Quantum Max Cut on a graph with 10 vertices and 14 edges

On 10 qubits, hᵢⱼ = (1 − SWAPᵢⱼ)/2 projects on a singlet. Bound the top eigenvalue λ of Σ hᵢⱼ over the 14 edges 1–2, 1–3, 2–3, 2–9, 3–4, 4–5, 4–6, 5–6, 6–7, 7–8, 7–10, 8–9, 8–10, 9–10.

Bounds are rounded outwards (lower ones down, upper ones up). Percentages come from the printed bounds, and the share of λ that the matching achieves is rounded down.

Any state's score bounds λ from below. A maximum cut, {1,2,4,6,8,10} | {3,5,7,9}, misses 1–2, 4–6, 8–10, and scores 11/2 as a product state. Singlets on the matching 1–2, 3–4, 5–6, 7–10, 8–9 leave 1/4 on the other edges, and score 5 + 9/4 = 7.25.

From above, a star of d edges has Σh ≤ (d+1)/2, so the positive parts of 2⟨h⟩ − 1 form a fractional matching. Its dual, yᵢ + yⱼ ≥ 1 with y = 1/2 on every vertex, gives λ ≤ (14 + 5)/2 = 9.5.

Squares of Hermitian operators are nonnegative, and expand by h² = h and {hᵢⱼ, hᵢₖ} = (hᵢⱼ + hᵢₖ − hⱼₖ)/2. Images are under the 4 symmetries generated by (8 10) and (1 5)(2 6)(3 4)(7 9).
  (5 − 3(h₁,₂ + h₂,₉) − h₂,₃)² = 25 − 15(h₁,₂ + h₂,₉) − 6h₂,₃ − 1.5(h₁,₃ + h₃,₉) − 4.5h₁,₉, weight 14, 2 images
  (10 − 3h₁,₃ − 2h₂,₃ − 8h₃,₄)² = 100 − 36h₁,₃ − 25h₂,₃ − 76h₃,₄ − 3h₁,₂ − 12h₁,₄ − 8h₂,₄, weight 6, 2 images
  (10 − 6h₂,₉ − 5(h₈,₉ + h₉,₁₀))² = 100 − 54h₂,₉ − 47.5(h₈,₉ + h₉,₁₀) − 15(h₂,₈ + h₂,₁₀) − 12.5h₈,₁₀, weight 13, 2 images
  (3 − 2(h₁,₂ + h₁,₃ + h₂,₃))² = 9 − 6(h₁,₂ + h₁,₃ + h₂,₃), weight 113, 2 images
  (3 − 2(h₇,₈ + h₇,₁₀ + h₈,₁₀))² = 9 − 6(h₇,₈ + h₇,₁₀ + h₈,₁₀), weight 49, 2 images
The weighted sum is ≥ 0, with constant 2×14×25 + 2×6×100 + 2×13×100 + 2×113×9 + 2×49×9 = 7416. Dropping non-edges, each coefficient of −h should reach 912:
  1–2, 5–6: 14×15 + 6×3 + 113×6 = 906, short by 6 each
  1–3, 4–5: 14×1.5 + 6×36 + 113×6 = 915
  2–3, 4–6: 14×6 + 6×25 + 113×6 = 912
  2–9, 6–7: 14×15 + 13×54 = 912
  3–4: 2×6×76 = 912
  7–8, 7–10, 8–9, 9–10: 13×47.5 + 49×6 = 911.5, short by 0.5 each
  8–10: 2×13×12.5 + 2×49×6 = 913
Since h ≤ 1, λ ≤ (7416 + 14)/912 < 8.1470.

Diagonalization certifies 7.73124 ≤ λ ≤ 7.73125. Measured from the lower end, the stars are 23% off and these squares 5.4%. At level k of a hierarchy, a semidefinite program finds the best sum of squares of degree-k polynomials in Paulis or swaps:
  Pauli level 1 (21 moments): λ ≤ 10.1901, 32% off
  swap level 1 (251 moments): λ ≤ 7.8371, 1.4% off
  Pauli level 2 (251 moments, 0.1 s): λ ≤ 7.7551, 0.31% off
  swap level 1 plus products of two edges (655 moments, 0.5 s): λ ≤ 7.73125, <0.001% off

Uncertified ⟨h⟩ at swap level 1 (in brackets, the top eigenstate), for one edge of each symmetry class: 0.77 (0.91) on 1–2, 0.39 (0.29) on 1–3, 0.32 (0.25) on 2–3, 0.62 (0.50) on 2–9, 0.91 (0.98) on 3–4, 0.65 (0.71) on 7–8, 0.15 (0.00) on 8–10.

Total spin 5 scores 0. For each lower total spin S, the top eigenvalue, and its bound from swap level 1 with ⟨hS²⟩ = S(S+1)⟨h⟩ imposed:
  S = 4, irrep [9,1], dimension 10 − 1 = 9: 2.5; bound 2.628
  S = 3, irrep [8,2], dimension 45 − 10 = 35: 4.708; bound 5.037
  S = 2, irrep [7,3], dimension 120 − 45 = 75: 6.498; bound 6.716
  S = 1, irrep [6,4], dimension 210 − 120 = 90: 7.360; bound 7.668
  S = 0, irrep [5,5], dimension 252 − 210 = 42: 7.731; bound 7.825
Only S = 0 has a bound reaching λ.

By the printed squares alone, the matching achieves 7.25/8.1470 ≥ 88.9% of λ.